Anisotropic chiral Rabi model with a Stark term, a Kerr term and a cross-Kerr term: which of two sectors lies lower

A doublet (σz = ±1, σ₊ = σ₋† = |↑⟩⟨↓|) couples to untruncated oscillators a and b. In units of a's quantum,
H = a†a + b†b + 0.25σz + 0.1σz a†a + 0.1a†²a² + 0.05a†a b†b + 0.8(aσ₊ + a†σ₋) + 1.5(b†σ₊ + bσ₋).
E₁ is the lowest energy among the states that H connects to |0,0,↑⟩ (no quanta in a, none in b), and E₂ the same for |1,0,↑⟩. Enclose E₂ − E₁.

Bounds are rounded outwards (lower ones down, upper ones up), and pivots are rounded down. Gaps come from the printed numbers.

First sector. bσ₋ annihilates |0,0,↑⟩, and a†σ₋ and b†σ₊ alternately generate |0,0,↑⟩, |1,0,↓⟩, |1,1,↑⟩, |2,1,↓⟩, |2,2,↑⟩, …. In this chain d(n) = ⟨n|H|n⟩ and β(n) = ⟨n−1|H|n⟩², counting sites from 0.
|j,j,↑⟩: d(2j) = j + j + 0.25 + 0.1j + 0.1j(j−1) + 0.05j² = 0.15j² + 2j + 0.25, β(2j) = 2.25j.
|j+1,j,↓⟩: d(2j+1) = (j+1) + j − 0.25 − 0.1(j+1) + 0.1j(j+1) + 0.05j(j+1) = 0.15j² + 2.05j + 0.65, β(2j+1) = 0.64(j+1).
Thus d = 0.25, 0.65, 2.4, 2.85, 4.85, 5.35, 7.6, 8.15, … and β = 0, 0.64, 2.25, 1.28, 4.5, 1.92, 6.75, 2.56, ….

Second sector. bσ₋ annihilates |1,0,↑⟩, and a†σ₋ and b†σ₊ alternately generate |1,0,↑⟩, |2,0,↓⟩, |2,1,↑⟩, |3,1,↓⟩, |3,2,↑⟩, ….
|j+1,j,↑⟩: d(2j) = (j+1) + j + 0.25 + 0.1(j+1) + 0.1j(j+1) + 0.05j(j+1) = 0.15j² + 2.25j + 1.35, β(2j) = 2.25j.
|j+2,j,↓⟩: d(2j+1) = (j+2) + j − 0.25 − 0.1(j+2) + 0.1(j+2)(j+1) + 0.05j(j+2) = 0.15j² + 2.3j + 1.75, β(2j+1) = 0.64(j+2).
Thus d = 1.35, 1.75, 3.75, 4.2, 6.45, 6.95, 9.45, 10, … and β = 0, 1.28, 2.25, 1.92, 4.5, 2.56, 6.75, 3.2, ….

In the first sector, ψ = (39, −50, 27, −11, 4) has Σψ² = 4887 and Σdψ² = 380.25 + 1625 + 1749.6 + 344.85 + 77.6 = 4177.3, and the links subtract 2(1950√0.64 + 1350√2.25 + 297√1.28 + 44√4.5) ≥ 8028.7, so ⟨H⟩ ≤ (4177.3 − 8028.7)/4887 ≤ −0.788. For any weight q > 0, a link can lower the energy by at most qψ(n)² + (β/q)ψ(n−1)², by a completed square. So H ≥ diag R, with R(n) = d(n) − q(n) − β(n+1)/q(n+1) and q(0) = 0. In the second sector, q(2j) = 2.5j and q(2j+1) = j+2 give
R(2j) = 0.15j² + 2.25j + 1.35 − 2.5j − 0.64 = 0.15j² − 0.25j + 0.71,
R(2j+1) = 0.15j² + 2.3j + 1.75 − (j+2) − 0.9 = 0.15j² + 1.3j − 1.15.
Beyond site 3, R(n) ≥ R(4) = 0.81 ≥ x = 0.045, so there the pivots of H − x, eliminated inwards by p(n) = d(n) − x − β(n+1)/p(n+1), are at least q(n). From q(4) = 5, rounding down:
p(3): 4.155 − 4.5/5 → 3.255
p(2): 3.705 − 1.92/3.255 → 3.115
p(1): 1.705 − 2.25/3.115 → 0.982
p(0): 1.305 − 1.28/0.982 → 0.001
All are positive, so E₂ ≥ 0.045 > −0.788 ≥ E₁.

Conversely, for E₂, ψ = (18, −20, 9, −3) has Σψ² = 814 and Σdψ² = 437.4 + 700 + 303.75 + 37.8 = 1478.95, and the links subtract 2(360√1.28 + 180√2.25 + 27√1.92) ≥ 1429.41, so ⟨H⟩ ≤ (1478.95 − 1429.41)/814 ≤ 0.061. For E₁, q(2j) = 2.5j and q(2j+1) = 1.25(j+1) give
R(2j) = 0.15j² + 2j + 0.25 − 2.5j − 0.512 = 0.15j² − 0.5j − 0.262,
R(2j+1) = 0.15j² + 2.05j + 0.65 − 1.25(j+1) − 0.9 = 0.15j² + 0.8j − 1.5.
Beyond site 4, R(n) ≥ R(6) = −0.412 ≥ x = −0.792, and from q(5) = 3.75:
p(4): 5.642 − 1.92/3.75 → 5.13
p(3): 3.642 − 4.5/5.13 → 2.764
p(2): 3.192 − 1.28/2.764 → 2.728
p(1): 1.442 − 2.25/2.728 → 0.617
p(0): 1.042 − 0.64/0.617 → 0.004
Hence 0.833 ≤ E₂ − E₁ ≤ 0.061 + 0.792 = 0.853.

With more digits, and the two gaps' sum relative to the splitting of about 0.839:
last site kept | E₁ | E₂ | both gaps/splitting | decided | time
1 | [−0.84, −0.37] | [−0.06, 0.41] | 1.1 | yes | 7 ms
2 | [−0.799, −0.725] | [0.040, 0.105] | 0.17 | yes | 6 ms
3 | [−0.791, −0.773] | [0.045, 0.061] | 0.041 | yes | 5 ms
4 | [−0.7903, −0.7882] | [0.0482, 0.0498] | 0.0044 | yes | 7 ms
6 | [−0.789659, −0.789643] | [0.0488487, 0.0488571] | 2.9e-5 | yes | 7 ms
So 0.838491 ≤ E₂ − E₁ ≤ 0.838517 from the last row, against 1.1 without the coupling. The last row's upper states have ⟨a†a⟩ ≈ 0.727, ⟨b†b⟩ ≈ 0.189 and ⟨σz⟩ ≈ −0.076, against ⟨a†a⟩ ≈ 1.65, ⟨b†b⟩ ≈ 0.137 and ⟨σz⟩ ≈ −0.024 (uncertified).

With the couplings scaled by λ:
λ | E₂ − E₁
0.25 | [1.03, 1.04]
0.5 | [0.950, 0.951]
0.75 | [0.886, 0.887]
1 | [0.838, 0.839]
1.25 | [0.799, 0.800]
1.5 | [0.768, 0.769]
2 | [0.726, 0.727]